Magnetization steps of spins 1/2 on a nonagonal antiprism

All 18 sites have spin s = 1/2. H = Σ J Sᵢ·Sⱼ over 36 bonds:
J = 1 on the path 1–2–…–18, 1–9, 1–10, 1–11, 2–11, 2–12, 3–12, 3–13, 4–13, 4–14, 5–14, 5–15, 6–15, 6–16, 7–16, 7–17, 8–17, 8–18, 9–18, 10–18
Bound the lowest energy E(S) of each total spin. With M the total Sᶻ, which M are provably the ground state's in H − hM?

Bounds on E(S) are rounded outwards (lower ones down, upper ones up), and the largest ε is rounded up. Gaps, steps and percentages come from the printed numbers.

The polarized state has E(9) = 36×0.25 = 9. A magnon Σ uᵢS⁻ᵢ lowers this by ε if εuᵢ = Σⱼ J sⱼ(uᵢ − uⱼ). Here Σⱼ J sⱼ is 2 on every site, which leads to ε(ε − 2)³(ε − 3)²(ε³ − 6ε² + (39/4)ε − 19/8)²(ε³ − 6ε² + (45/4)ε − 51/8)² = 0. The largest ε is the top root of ε³ − 6ε² + (39/4)ε − 19/8, just under 3.1134 (2-fold). Magnons are bosons whose hard cores and SᶻSᶻ repulsion (J > 0) only raise the energy, so E(9 − k) ≥ 9 − 3.1134k, and ε is the saturation field.

For S = 3, split H − M into solvable pieces and their symmetry images, whose minima add up to a lower bound. S(A) sums the spins on the sites A, and a ⊗ b → c gives the sizes of two spins and of their sum. M′ is a piece's own M:
  0.5 S₁·S₂ − 0.5M′ is least at 1/2 ⊗ 1/2 → 0: 0.5×(−0.75) − 0.5×0 = −0.375 [18 images]
  0.25 S(1,2,11)² is least at spin 1/2: 0.25×0.75 = 0.1875 [18 images]
Bonds in several pieces get their full J: 2×0.5 = 1 on 1–2, 1–10 (and bonds equivalent by symmetry). The pieces' fields total 2×0.5 = 1 on every site. Subtract the squares' s(s+1) terms, 10.125. The sum is −18×0.375 + 18×0.1875 − 10.125 = −13.5, so at M = S, E(S) ≥ −13.5 + S.

A moment bound minimizes ⟨H⟩ requiring only ⟨O†O⟩ ≥ 0 for spin polynomials O of a given degree (at degree 3, scalars and vectors on connected sites), and that S² acts as S(S+1) in the moments used. From degree 2 it also uses two facts about a sector's lowest state: ⟨[H, Sᵢ·Sⱼ×Sₖ]⟩ = 0, and ⟨[O, [H, O]]⟩ ≥ 0 for O = Σ c Sᵢ·Sⱼ. At S = 3 the sizes are 9 (<0.1 s), 317 (0.6 s) and 1064 (3 s) moments. Certified bounds on E(S), with the pieces retuned for each S:
S | multiplets | magnons ≥ | pieces ≥ | degree 1 ≥ | degree 2 ≥ | degree 3 ≥ | trial ≤
8 | 17 | 5.886 | 5.750 | −2.577 | 5.710 | 5.881 | 5.887
7 | 135 | 2.773 | 2.500 | −5.345 | 2.536 | 2.802 | 2.892
6 | 663 | −0.341 | −0.750 | −7.766 | −0.353 | −0.055 | 0.155
5 | 2244 | −3.454 | −4.000 | −9.842 | −2.896 | −2.587 | −2.310
4 | 5508 | −6.567 | −7.250 | −11.571 | −5.050 | −4.775 | −4.440
3 | 9996 | −9.681 | −10.500 | −12.955 | −6.784 | −6.564 | −6.238
2 | 13,260 | −12.794 | −11.250 | −13.993 | −8.048 | −7.836 | −7.477
1 | 11,934 | −15.908 | −11.250 | −14.685 | −8.797 | −8.601 | −8.352
0 | 4862 | −19.021 | −11.250 | −15.031 | −9.095 | −8.923 | −8.841

Relative to the spectrum's width, about 9 + 8.841 = 17.841, the worst gaps to the trial energies are 57% for magnons (at S = 0), 24% for pieces (at S = 3), 47% for degree 1 (at S = 8), 3.4% for degree 2 (at S = 4) and 2.0% for degree 3 (at S = 2).

M = S is lowest wherever its trial energy − hS is below the lower bound − hS′ of every other spin S′. That proves these steps below saturation:
  M = 0 between h = 0 and −8.601 + 8.841 = 0.24
  M = 7 between h = 2.892 + 0.055 = 2.947 and 5.886 − 2.892 = 2.994
  M = 8 between h = 5.887 − 2.802 = 3.085 and 9 − 5.887 = 3.113
The widest of these, at M = 0, spans 7.7% of the saturation field. The table leaves M = 1, 2, 3, 4, 5 and 6 undecided.